Four particles on a line with contact forces, of masses 4, 4, 4 and 1

In the 1D continuum (ħ = 1), four particles with masses 4, 4, 4 and 1 have
H = p₁²/8 + p₂²/8 + p₃²/8 + p₄²/2 + δ(x₁₂) − 4δ(x₁₄) − 4δ(x₂₄) − δ(x₃₄).
E is the bottom of the spectrum at zero total momentum, with no exchange symmetry imposed. Here xᵢⱼ = xᵢ − xⱼ.

Final and intermediate bounds are rounded outwards (lower ones down, upper ones up). Percentage gaps come from the printed bounds.

1. Pairs. If the momentum k is conjugate to a separation x, the lowest level of ak² − gδ(x) is −g²/(4a). A sum of such terms is at least the sum of their minima, and repulsions can be dropped. If each particle splits its kinetic energy equally among its attractive pairs, they get a = 7/24, 7/24, 7/24, and E ≥ −(2·16/(7/24) + 1/(7/24))/4 = −198/7 ≥ −28.286.

2. Local energy. The kinks of ψ = exp(−0.4(−5|x₁₂| + 8|x₁₄| + 8|x₂₄| + 2|x₃₄|)) cancel every δ. With the particles in a given order, ψ decays along each gap at a rate that sums the coefficients across it. Let Q = Σ (change of rate at a particle)²/(its mass). With rates in units of 0.4, Hψ/ψ = −0.08Q. Up to symmetry the orders are
1234: rates 3, 16, 18; Q = 3²/4 + 13²/4 + 2²/4 + 18² = 739/2
1243: rates 3, 16, 2; Q = 3²/4 + 13²/4 + 14² + 2²/4 = 483/2
1324: rates 3, 5, 18; Q = 3²/4 + 2²/4 + 13²/4 + 18² = 739/2
1342: rates 3, 5, 3; Q = 3²/4 + 2²/4 + 2² + 3²/4 = 19/2
1423: rates 3, 5, 2; Q = 3²/4 + 2² + 3²/4 + 2²/4 = 19/2
3124: rates 2, 5, 18; Q = 2²/4 + 3²/4 + 13²/4 + 18² = 739/2
By Barta's inequality a worst order, 1234, gives E ≥ −0.08·(739/2) = −29.56.

3. The same ψ as a trial state. An order's weight is its relative multiplicity (1 unless marked) over the product of its rates:
Σ weights = 1/864 + 1/96 + 1/270 + 1/45 + 1/30 + 1/180 = 11/144 ≤ 0.076389,
Σ weights·Q = (739/2)/864 + (483/2)/96 + (739/2)/270 + (19/2)/45 + (19/2)/30 + (739/2)/180 = 1985/288 ≥ 6.8923,
so E ≤ −0.08·6.8923/0.076389 ≤ −7.218.

Result: −28.286 ≤ E ≤ −7.218. Relative to the trial state's total binding, 7.218, the gaps are 292% (equal shares) and 310% (local energy). Orders equivalent to 1234 hold 1.5% of ψ², and those equivalent to 1423, with the largest weight, hold 43.6%.

The same argument bounds each pair of fragments. Their largest Q (0 for one without attraction) add up to one of these values, each shown for one split:
234 and 1: 8²/4 + 2²/4 + 10² = 117
124 and 3: 3²/4 + 13²/4 + 16² = 601/2
123 and 4: 0
34 and 12: 2²/4 + 2² = 5
24 and 13: 8²/4 + 8² = 80
So the break-up threshold is at least −0.08·(601/2) = −24.04, which is too low for −7.218 to prove binding.

Second case. Four particles with masses 4, 4, 4 and 1 have
H = p₁²/8 + p₂²/8 + p₃²/8 + p₄²/2 − δ(x₁₂) − δ(x₁₃) − δ(x₁₄) − δ(x₂₃) − δ(x₂₄) − δ(x₃₄).

1. Pairs. If each particle splits its kinetic energy equally among its pairs, they get a = 1/12, 1/12, 5/24, 1/12, 5/24, 5/24, and E ≥ −(3/(1/12) + 3/(5/24))/4 = −12.6.

2. Local energy. The kinks of ψ = exp(−0.4(5|x₁₂| + 5|x₁₃| + 2|x₁₄| + 5|x₂₃| + 2|x₂₄| + 2|x₃₄|)) cancel every δ. With rates in units of 0.4, Hψ/ψ = −0.08Q. Up to symmetry the orders are
1234: rates 12, 14, 6; Q = 12²/4 + 2²/4 + 8²/4 + 6² = 89
1243: rates 12, 14, 12; Q = 12²/4 + 2²/4 + 2² + 12²/4 = 77
By Barta's inequality the worst order, 1234, gives E ≥ −0.08·89 = −7.12.

3. The same ψ as a trial state.
Σ weights = 1/1008 + 1/2016 = 1/672 ≤ 0.0014881,
Σ weights·Q = 89/1008 + 77/2016 = 85/672 ≥ 0.12648,
so E ≤ −0.08·0.12648/0.0014881 ≤ −6.799.

Result: −7.12 ≤ E ≤ −6.799. Relative to the trial state's total binding, 6.799, the gaps are 85.3% (equal shares) and 4.7% (local energy). Orders equivalent to 1234 hold 66.7% of ψ².

The same argument bounds each pair of fragments. Their largest Q add up to one of these values, each shown for one split:
234 and 1: 7²/4 + 3²/4 + 4² = 61/2
123 and 4: 10²/4 + 10²/4 = 50
34 and 12: 2²/4 + 2² + 5²/4 + 5²/4 = 35/2
So the break-up threshold is at least −0.08·50 = −4, and the cluster is bound by at least 2.799.